Weighted cluster bounds for the infinite-U Hubbard model on the square lattice at n = 1/2

Spin-½ electrons move on an infinite two-dimensional lattice, and the operators c are projected so that no site is doubly occupied. The bond vectors, in the lattice basis, are (1,0), (0,1). Each site has four bonds.

  H = −Σ_bonds t T_ij,

with T_ij = Σ_σ (c†_iσ c_jσ + h.c.) and n_i = n_i↑ + n_i↓. Here t = 1. There are n = 1/2 electrons per site, and e is the ground-state energy per site. How well do clusters of 2 to 10 sites bound e from below?

Bounds are rounded outwards (lower ones down, upper ones up). Unless stated otherwise, gaps and percentages come from the printed numbers.

Single bonds. First write H as a sum of two-site operators h.
  2 per cell: h = −T_12. With N = 0 to 2 electrons the lowest levels are 0, −1 and 0.
A bond holds N = 1 on average, and that level lies on the levels' lower convex hull, so e ≥ 2 × [−1] = −2.0000.

Upper bounds come from trial states. Uncorrelated sites, filled at random, have energy 0. A Fermi sea with one fixed spin direction on each site (a net spin of 0.25 per site) gives e ≤ −0.8105. Separate strips holding 7/8 of the bonds, in matrix-product states of bond dimension 120, give e ≤ −0.8389. A gap is the distance from a lower bound to −0.8389, relative to the energy 0.8389 gained over the uncorrelated sites.

Anderson's clusters. Averaging a ground state over the lattice's symmetries keeps its energy and gives equivalent terms equal means. So if a cluster operator h has the same total coefficient, for each type of term, as one cell of H − μ Σ n_i, then e − 0.5μ = ⟨h⟩, which is at least the lowest level λ of h over all sectors of particle number and Sᶻ. Each bound has its own best μ, and a cluster's means refer to a mixture of the lowest states of h with the right density. The table gives the lower bound on e when each total is shared equally, and when the shares are optimized. Sites are named by position, so 10 is the site at (1,0).
row | sites | shape | bonds | largest sector | equal weights | optimized | gap | seconds
(a) | 00 01 10 | path | 2 | 6 | −1.4143 | −1.4143 | 69% | <0.1
(b) | 00 01 10 11 | 4-ring | 4 | 12 | −1.4143 | −1.4143 | 69% | <0.1
(c) | 00 01 02 11 | star | 3 | 12 | −1.3334 | −1.3334 | 59% | <0.1
(d) | 00 01 02 10 11 | 4-ring, one dangling site | 5 | 30 | −1.2750 | −1.2423 | 48% | <0.1
(e) | 01 10 11 12 21 | star | 4 | 30 | −1.1714 | −1.1714 | 40% | <0.1
(f) | 00 01 02 10 11 12 | two 4-rings | 7 | 90 | −1.2164 | −1.1637 | 39% | 0.1
(g) | 01 02 10 11 12 21 | 4-ring, two dangling sites | 6 | 90 | −1.1928 | −1.1545 | 38% | 0.1
(h) | 00 01 02 10 11 12 21 | two 4-rings, one dangling site | 8 | 210 | −1.1528 | −1.0945 | 30% | 0.3
(i) | 00 01 02 10 11 12 20 21 | three 4-rings | 10 | 560 | −1.1503 | −1.0826 | 29% | 0.6
(j) | 01 02 10 11 12 13 21 22 | two 4-rings, two dangling sites | 9 | 560 | −1.1500 | −1.0676 | 27% | 0.4
(k) | 00 01 02 10 11 12 20 21 22 | four 4-rings | 12 | 1680 | −1.0962 | −1.0575 | 26% | 0.8
(l) | 01 02 03 10 11 12 13 21 22 | three 4-rings, one dangling site | 11 | 1680 | −1.1221 | −1.0560 | 26% | 3
(m) | 01 02 03 10 11 12 13 21 22 23 | four 4-rings, one dangling site | 13 | 4200 | −1.0981 | −1.0499 | 25% | 7
(n) | 01 02 10 11 12 13 20 21 22 31 | three 4-rings, two dangling sites | 12 | 4200 | −1.1049 | −1.0459 | 25% | 6
With equal weights (f), (g), (m) and (n) each lose to some smaller cluster. Optimized, (h) with 7 sites beats every equal-weight row. At equal size, optimized (c) beats (b), (e) beats (d), (g) beats (f), (j) beats (i), (l) beats (k) and (n) beats (m) despite having fewer bonds.

Number the sites as listed, from 1. Row (d) has bonds 12 14 23 25 45. Its optimized weights, at μ = 0.24, round to
  h = −1.13(T_12 + T_25)/2 − 0.34(T_14 + T_45)/2 − 0.53 T_23 − 0.12(n_1 + n_5)/2 − 0.05 n_2 − 0.01 n_3 − 0.06 n_4.
With 0, 1, 2, … electrons the lowest levels are about 0.00, −1.03, −1.363, −1.362, −1.17, −0.24. The proved minimum gives e ≥ −1.3627 + 0.24 × 0.5 = −1.2427. A separate certificate, not shown, has less rounded coefficients, and its own minimum over all particle numbers gives −1.2423.

Row (f) has bonds 12 14 23 25 36 45 56. Its optimized weights, at μ = 0.09, round to
  h = −1.31(T_12 + T_23 + T_45 + T_56)/4 − 0.11(T_14 + T_36)/2 − 0.58 T_25 − 0.02(n_1 + n_3 + n_4 + n_6)/4 − 0.07(n_2 + n_5)/2.
The levels are about 0.00, −0.88, −1.207, −1.209, −1.189, −0.91, −0.09. The proved minimum gives e ≥ −1.2087 + 0.09 × 0.5 = −1.1637.

Row (g) has bonds 12 14 25 34 45 46. Its optimized weights, at μ = 0.06, round to
  h = −0.23(T_12 + T_25)/2 − 0.95(T_14 + T_45)/2 − 0.82(T_34 + T_46)/2 − 0.05(n_1 + n_5)/2 + 0.05 n_2 − 0.04(n_3 + n_6)/2 − 0.02 n_4.
The levels are about 0.00, −0.92, −1.184, −1.184, −1.13, −0.94, −0.06. The proved minimum gives e ≥ −1.1845 + 0.06 × 0.5 = −1.1545.

Row (l) has bonds 12 15 23 26 37 45 56 58 67 69 89. In its certificate, at μ = 0.03, h is the sum over rows of the coefficient times the average of the operators.
operators | equal share | mean at equal shares (uncertified) | optimized coefficient, rounded
T_ij, total −2:
  T_12 | 1/11 | 0.60 | −0.11
  T_15 | 1/11 | 0.47 | −0.22
  T_23 | 1/11 | 0.58 | −0.06
  T_26 | 1/11 | 0.49 | −0.28
  T_37 | 1/11 | 0.72 | −0.04
  T_45 | 1/11 | 0.68 | −0.16
  T_56 | 1/11 | 0.37 | −0.42
  T_58 | 1/11 | 0.46 | −0.2
  T_67 | 1/11 | 0.56 | −0.21
  T_69 | 1/11 | 0.47 | −0.24
  T_89 | 1/11 | 0.78 | −0.06
n_i, total −0.03:
  n_1 | 1/9 | 0.49 | 0
  n_2 | 1/9 | 0.51 | −0.01
  n_3 | 1/9 | 0.49 | 0
  n_4 | 1/9 | 0.53 | 0
  n_5 | 1/9 | 0.50 | −0.01
  n_6 | 1/9 | 0.48 | −0.01
  n_7 | 1/9 | 0.51 | 0
  n_8 | 1/9 | 0.49 | 0
  n_9 | 1/9 | 0.50 | 0
The levels are about 0.00, −0.68, −0.98, −1.046, −1.072, −1.071, −1.029, −0.95, −0.69, −0.03. The proved minimum gives e ≥ −1.0717 + 0.03 × 0.5 = −1.0567. A separate certificate with less rounded coefficients gives −1.0560. Equal weights let ⟨T_89⟩ exceed ⟨T_56⟩ by 0.41, and the optimum brings both to about 0.53.

Reweighting (l) gains 0.0661, or 23% of its gap at equal weights. By the unrounded bounds of separate runs, reweighting only T_ij gives over 99% of that gain and only n_i gives 1%.

Result: −1.0459 ≤ e ≤ −0.8389, a gap of 25%. The lower bound comes from row (n), by a separate certificate that is not shown. The best mean-field energy found, −0.8105, is too high by 0.0284 to 0.2354.